Second-order bounds on the C9–C10 π bond order in cycl[3.3.3]azine

Cycl[3.3.3]azine, C₁₂H₉N, has the SMILES C1=CC2=CC=CC3=CC=CC(=C1)N23, whose order numbers its heavy atoms. It is held planar, with these (y, z) in Å and their images under y → −y: C1 (2.43, 1.40), C2 (2.44, 0.02), C3 (1.22, −0.71), C4 (1.20, −2.12), C5 (0, −2.81), C10 (−1.23, 2.10), C11 (0, 1.41), N13 (0, 0). Hydrogens lie on the outer bisectors, with C–H = 1.09 Å. Ĥ is the Coulomb Hamiltonian of 14 π electrons (74 more are frozen) in 10 orbitals: π₁² π₂² π₃² π₄² π₅² π₆² π₇² of Hartree–Fock (RHF) in 6-31G, and the lowest 3 of the 6 virtual π combinations closest to the STO-3G space. Its rounded integrals define a finite-basis problem, not the continuum one. Energies are in Eh, with totals counted from E(RHF) = −513.874 Eh. The Fock levels are π₁ −0.629 (46% on N13), π₂ −0.471, π₃ −0.469 (17% each on C2 and C8), π₄ −0.413 (28% on N13), π₅ −0.349, π₆ −0.349, π₇ −0.192, π₈ 0.136 (19% on N13), π₉ 0.203 and π₁₀ 0.203. Percentages are uncertified weights of orbitals on atoms and, below, of vectors in excitations i → a of the RHF determinant (only the largest are listed).

ψ is the lowest of 2510 ¹A₁ states (in C₂v), and A is the C9–C10 π bond order, ½(u†v + v†u) summed over spin, for their atomic p_x orbitals u and v, averaged over its C₂v images. Operators are projected on these states. Atomic orbitals are the valence STO-3G functions, projected on all valence π orbitals, inactive ones included, and Löwdin-orthogonalized. Enclose ⟨A⟩ in ψ with a width quadratic in the error of the trial states φ: the normalized Møller–Plesset wavefunctions through a given order. A sharp floor under the second level may be used. Bounds are rounded outwards. Widths are taken from the printed bounds; other table entries, intermediate steps and diagnostics use unrounded values.

As exceptions, shares of the width and ratios quoted in the text come from the printed numbers. The bound s on the sine of φ's angle to ψ is rounded up.

The one-electron matrix of A has the rounded eigenvalues −0.14, −0.103, 0 (×6), 0.241, 0.248. Filling the unrounded ones from either end with 7 pairs gives A₋ = −0.49 ≤ A ≤ A₊ = 0.98. The second ¹A₁ level (72% π₇ → π₉), rounded down, is β = 0.174. A verified Cholesky factorization of Ĥ − β plus a rank-one term proves that only ψ lies below it (this step needs the whole matrix, and is not timed below). Let E and a be the means in φ, r = (Ĥ − E)φ, σ = ‖r‖ and f = (A − a)φ. By Temple and Eckart, the sine of φ's angle to ψ is at most s = σ/√(σ² + (β − E)²).

For x ⊥ φ, subtracting [Ĥ, |x⟩⟨φ| − |φ⟩⟨x|] from A leaves ⟨A⟩ unchanged since ψ is an eigenstate (the hypervirial theorem). In φ, the mean becomes a′ = a − 2⟨r, x⟩ and the spread ρ = ‖f − Kx‖, where K is Ĥ − E projected off φ. Splitting ψ along and across φ then puts ⟨A⟩ between a′ ∓ 2sρ + s²(A∓ − a′ ∓ 2σ‖x‖), and solving Kx ≈ f removes the term linear in s.

Order 4 has E = −0.0510 and σ = 0.006864, so s = 0.006864/√(0.006864² + 0.2250²) ≈ 0.0305. It has a = 0.64554, ‖f‖ = 0.2028 and ⟨r, f⟩ = 7.00×10⁻⁵. On f, K has mean 0.42636 and root mean square 0.46847, so the best multiple is x = (0.42636/0.46847²) f = 1.94 f, with ρ = 0.2028×√(1 − (0.42636/0.46847)²) ≈ 0.0840. With x minimizing ρ among m vectors f, Kf, …:
m | ms | ρ | ‖x‖ | a′ | 2sρ | lower | upper
0 | – | 0.203 | 0 | 0.64554 | 0.0124 | 0.632 | 0.659
1 | 13 | 0.0840 | 0.394 | 0.64527 | 0.00512 | 0.639 | 0.651
2 | 27 | 0.0349 | 0.520 | 0.64527 | 0.00213 | 0.6420 | 0.6478
4 | 43 | 0.0112 | 0.566 | 0.64536 | 0.000682 | 0.6436 | 0.6464
8 | 67 | 0.00157 | 0.576 | 0.64536 | 9.58×10⁻⁵ | 0.6442 | 0.6458
16 | 110 | 1.65×10⁻⁵ | 0.576 | 0.64536 | 1.01×10⁻⁶ | 0.6442 | 0.6457

At m = 8 the bounds are 0.64536 − 9.58×10⁻⁵ − 0.000929×(1.135 + 0.0079) and 0.64536 + 9.58×10⁻⁵ + 0.000929×(0.335 + 0.0079). The two terms in ρ are then 12% of the width, against 92% at m = 0. The last x is 32% π₇ → π₉, 23% π₄ → π₁₀ and 11% π₅ → π₈, and its largest contributions to a′ − a are 7.8×10⁻⁵ (π₄ → π₈), −6.2×10⁻⁵ (π₁ → π₈) and −5.0×10⁻⁵ (π₂ → π₁₀).

Diagonalization gives 0.645344, from which these errors are counted. Each row uses the first m within 15% of its best width (before clipping to A's range), and the last column divides its width by 0.00540, the distance from RHF's 0.65074 to the uncertified true 0.64534 (A₋ or A₊ marks a bound no better than that):
φ | dimension | σ | s | error of a | of the last a′ | width at m = 0 | m used | lower | upper | relative width
RHF | 1 | 0.207 | 0.766 | 0.0054 | 0.0079 | 1.4 | 1 | −0.3 | A₊ | 240
order 1 | 133 | 0.0702 | 0.306 | 0.0014 | 0.0012 | 0.40 | 4 | 0.52 | 0.70 | 33
order 2 | 1518 | 0.0290 | 0.129 | 0.00071 | 0.00026 | 0.14 | 8 | 0.625 | 0.653 | 5.2
order 3 | 2510 | 0.0138 | 0.0615 | 0.00035 | 6.5×10⁻⁵ | 0.056 | 8 | 0.6408 | 0.6470 | 1.1
order 4 | 2510 | 0.00686 | 0.0305 | 0.00020 | 1.6×10⁻⁵ | 0.027 | 8 | 0.6442 | 0.6458 | 0.30
order 6 | 2510 | 0.00172 | 0.00764 | 5.6×10⁻⁵ | 9.7×10⁻⁷ | 0.0064 | 16 | 0.645278 | 0.645365 | 0.016

From order 1 to order 6, s falls 40-fold, the plain width 62-fold and the corrected one 2100-fold. The RHF value, 0.6507359, is first excluded by order 3, and order 6 proves that correlation in this space lowers ⟨A⟩ by 0.005370 to 0.005458. Of the uncertified shift, −0.00540, changes of occupation (chiefly π₆ −0.025, π₇ −0.040, π₈ +0.050, π₉ +0.043 and π₁₀ +0.043) supply −0.00890. The other 0.00350 is off-diagonal, A_pq times the density matrix, with its largest terms from π₄–π₈ (2×0.0315×0.0291 ≈ 0.0018), π₂–π₁₀ (2×0.0593×(−0.00754) ≈ −0.00089) and π₆–π₉ (2×0.0103×0.0429 ≈ 0.00088).